Two strictly correlated electrons in a double dot

In continuous three-dimensional space, the density ρ is a sum of normalized Gaussians ∝ exp(−a|r − R|²) with centres R on the z axis: weight 1 with a = 1 at z = 0 and weight 1 with a = 4 at z = 2.5. At distance d the two electrons repel with 1/d. V is the least mean repulsion of any plan, a joint distribution of their positions with density ρ.

Bounds on V are rounded outwards (lower ones down, upper ones up). Percentages come from the printed numbers.

Let s be the distance from the z axis. Each electron has ⟨z⟩ = 1.25, a variance of 1.875 in z, and ⟨s²⟩ = 0.6250. The mean d² is at most 4(1.875 + 0.6250), which would need a fixed centre of mass. As 1/d is falling and convex in d², V ≥ 0.3162, which misses by 8.2% of V (in percentages, the best upper bound below stands for V). Independent electrons would repel by 0.798 (uncertified).

Putting them on opposite sides of the axis keeps ρ and maximizes d² = (z − z′)² + (s + s′)², which leaves a transport problem in the half-plane of (z, s). On a mesh, a plan that pairs cells gives an upper bound. A bilinear Kantorovich potential with u(r) + u(r′) ≤ 1/d everywhere gives V ≥ ∫ρu. Both allow for the curvature of 1/d, at most 2/d³, inside the cells, and for the density beyond the mesh.
cells | V ≥ | V ≤ | gap/V | time
18×6 | 0.305 | 0.349 | 13% | 0.1 s
30×10 | 0.3378 | 0.3459 | 2.4% | 0.2 s
48×16 | 0.34268 | 0.34495 | 0.66% | 2 s
72×24 | 0.34377 | 0.34464 | 0.25% | 15 s
108×36 | 0.34412 | 0.34451 | 0.11% | 150 s

Moving the dots, with their shapes fixed (72×24 cells):
centres | V ≥ | V ≤
0, 0.625 | 0.5679 | 0.5704
0, 1.25 | 0.4946 | 0.4965
0, 3.75 | 0.2486 | 0.2491

The rest is uncertified, from the finest mesh. For an electron at a given z, the table has the density per unit length, the mean number to its left, its partner's mean position and distance, u on and off the axis, and half the Hartree potential on the axis, which an independent partner would give. Only the potentials' slopes are comparable.
z | per length | number to the left | partner's z | distance | u, s = 0 | u, s = 0.7 | ½v_H
−1 | 0.21 | 0.08 | 2.2 | 3.4 | 0.005 | −0.004 | 0.56
−0.5 | 0.44 | 0.24 | 2.4 | 3.2 | 0.053 | 0.042 | 0.69
0 | 0.56 | 0.50 | 2.5 | 2.9 | 0.110 | 0.093 | 0.76
0.5 | 0.44 | 0.76 | 2.7 | 2.7 | 0.177 | 0.152 | 0.77
1 | 0.21 | 0.92 | 2.8 | 2.5 | 0.257 | 0.218 | 0.75
1.5 | 0.08 | 0.99 | 2.4 | 2.4 | 0.348 | 0.283 | 0.82
2 | 0.43 | 1.08 | −0.4 | 3.3 | 0.322 | 0.289 | 1.09
2.5 | 1.13 | 1.50 | −0.1 | 3.0 | 0.280 | 0.250 | 1.33
3 | 0.42 | 1.92 | 0.6 | 2.6 | 0.221 | 0.191 | 1.01

The plan has a correlation coefficient of −0.77 along the axis and −0.71 across it. Its mean d² is 8.759, against the limit of 10.0, and d has mean 2.941 and spread 0.33. With 0.96 electrons below z = 1.25, both lie on one side of it with probability 0.04; the least possible is 0.04, and independence gives 0.50.